Testing a local energy checked on a grid for a Coulomb potential with a 1/r⁶ core in three dimensions

(a) A particle in three dimensions has H = −∇² + V with V = 1/(2r⁶) − 8/r (ħ²/2m = 1). E₀ is its lowest energy with angular momentum ℓ = 1. Writing ψ = rYf(r), with Y a spherical harmonic, makes f a radial function in 5 dimensions, with ∇²f = f″ + 4f′/r and weight r⁴. Let C be the least value of Hξ/ξ at r = 1/2, 1, 3/2 and 2, where ξ > 0 stands for f and has −ξ′/ξ = 2 − 4/(3r²). Prove or refute the claim E₀ ≥ C.
(b) As in (a), with V = 1/(2r⁶) − 12/r and −ξ′/ξ = 7/3 − 4/(3r²).

Bounds are rounded outwards (lower ones down, upper ones up), and in the proof C is rounded towards E₀. Gaps and percentages come from the rounded numbers as printed.

(a) The local energy is 1/(2r⁶) − 8/r + (8/r − 8/(3r³)) − (4 − 16/(3r²) + 16/(9r⁴)) = −4 + 16/(3r²) − 8/(3r³) − 16/(9r⁴) + 1/(2r⁶), with the values
  r = 1/2: −4 + 64/3 − 64/3 − 256/9 + 32 = −4/9
  r = 1: −4 + 16/3 − 8/3 − 16/9 + 1/2 = −47/18
  r = 3/2: −4 + 64/27 − 64/81 − 256/729 + 32/729 = −1988/729
  r = 2: −4 + 4/3 − 1/3 − 1/9 + 1/128 = −3575/1152
so C = −3575/1152 < −3.103. But at r = 2/3 it is −4 + 12 − 9 − 9 + 729/128 = −551/128, which is lower, so Barta's inequality with ξ does not give C.

For real W(r), integrating ‖f′ + Wf‖² by parts gives H = A†A + U, with A = d/dr + W and U = V + div W − W², where div W = W′ + 4W/r (it is enough to treat f that vanish near r = 0). As A†A ≥ 0, E₀ ≥ inf U, and a number lies under U if the difference can be written with no negative term. With W = k + b/r + a/r³, U = −k² + (−2bk + 4k − 8)/r + (3b − b²)/r² − 2ak/r³ + (a − 2ab)/r⁴ + (1/2 − a²)/r⁶, and inf U is largest near a = −0.624, b = −0.416 and k = 1.72. For W = 17/10 − 7/(20r) − 13/(20r³),
  div W = 34/(5r) − 21/(20r²) − 13/(20r⁴) and W² = 289/100 − 119/(100r) + 49/(400r²) − 221/(100r³) + 91/(200r⁴) + 169/(400r⁶)
  U = −289/100 − 1/(100r) − 469/(400r²) + 221/(100r³) − 221/(200r⁴) + 31/(400r⁶)
  r⁶(U + 299/100) = r⁶/10 − r⁵/100 − 469r⁴/400 + 221r³/100 − 221r²/200 + 31/400 = (r − 1/2)²[(r − 7/4)²(r²/10 + 11r/25 + 27/350) + 11r²/224 + r/400] + (1/64)(r − 27/25)² + 17/80000 ≥ 0
so E₀ ≥ −299/100 = −2.99. That exceeds C, so the claim is true here.

Upper bound. The mean energy of any trial state is at least E₀. Take f = φ = r³ e^(−3r), so that f′/φ = 3/r − 3. Averaging over the normalized φ², ⟨rⁿ⁺¹⟩/⟨rⁿ⟩ = (n + 11)/6, so ⟨1/r⁶⟩ = 54/175, ⟨1/r²⟩ = 2/5 and ⟨1/r⟩ = 3/5. Then
  kinetic = ⟨9 − 18/r + 9/r²⟩ = 9 − 54/5 + 18/5 = 9/5
  potential = ⟨−8/r + 1/(2r⁶)⟩ = −24/5 + 27/175 = −813/175
and E₀ ≤ 9/5 − 813/175 = −498/175 < −2.845.

So −2.990 ≤ E₀ ≤ −2.845, a gap of 4.9% of the binding energy. Numerically (uncertified) E₀ ≈ −2.9555. On the same scale the lower bound misses it by 1.2%, and the upper by 3.7%. C ≈ −3.1033 lies below the numerical E₀ by 5.0% of that scale.

(b) The local energy is 1/(2r⁶) − 12/r + (28/(3r) − 8/(3r³)) − (49/9 − 56/(9r²) + 16/(9r⁴)) = −49/9 − 8/(3r) + 56/(9r²) − 8/(3r³) − 16/(9r⁴) + 1/(2r⁶), with the values
  r = 1/2: −49/9 − 16/3 + 224/9 − 64/3 − 256/9 + 32 = −11/3
  r = 1: −49/9 − 8/3 + 56/9 − 8/3 − 16/9 + 1/2 = −35/6
  r = 3/2: −49/9 − 16/9 + 224/81 − 64/81 − 256/729 + 32/729 = −4049/729
  r = 2: −49/9 − 4/3 + 14/9 − 1/3 − 1/9 + 1/128 = −2173/384
so C = −35/6 < −5.833. But at r = 2/3 it is −49/9 − 4 + 14 − 9 − 9 + 729/128 = −8927/1152, which is lower, so Barta's inequality with ξ does not give C.

With W = k + b/r + a/r³, U = −k² + (−2bk + 4k − 12)/r + (3b − b²)/r² − 2ak/r³ + (a − 2ab)/r⁴ + (1/2 − a²)/r⁶, and inf U is largest near a = −0.625, b = −0.627 and k = 2.40. For W = 12/5 − 5/(8r) − 5/(8r³),
  div W = 48/(5r) − 15/(8r²) − 5/(8r⁴) and W² = 144/25 − 3/r + 25/(64r²) − 3/r³ + 25/(32r⁴) + 25/(64r⁶)
  U = −144/25 + 3/(5r) − 145/(64r²) + 3/r³ − 45/(32r⁴) + 7/(64r⁶)
  r⁶(U + 144/25) = 3r⁵/5 − 145r⁴/64 + 3r³ − 45r²/32 + 7/64 = (r − 5/8)²[(r − 4/3)²(3r/5 + 27/320) + 113r/3840 + 2553/20480] + 25r/8192 + 547/262144 ≥ 0
so E₀ ≥ −144/25 = −5.76. That exceeds C, so the claim is true here.

Upper bound. Take f = φ = r^(7/2) e^(−4r), so that f′/φ = 7/(2r) − 4. Averaging over the normalized φ², ⟨rⁿ⁺¹⟩/⟨rⁿ⟩ = (n + 12)/8, so ⟨1/r⁶⟩ = 8192/10395, ⟨1/r²⟩ = 32/55 and ⟨1/r⟩ = 8/11. Then
  kinetic = ⟨16 − 28/r + 49/(4r²)⟩ = 16 − 224/11 + 392/55 = 152/55
  potential = ⟨−12/r + 1/(2r⁶)⟩ = −96/11 + 4096/10395 = −86624/10395
and E₀ ≤ 152/55 − 86624/10395 < −5.569.

So −5.760 ≤ E₀ ≤ −5.569, a gap of 3.3% of the binding energy. Numerically (uncertified) E₀ ≈ −5.7296. On the same scale the lower bound misses it by 0.53%, and the upper by 2.8%. C ≈ −5.8333 lies below the numerical E₀ by 1.8% of that scale.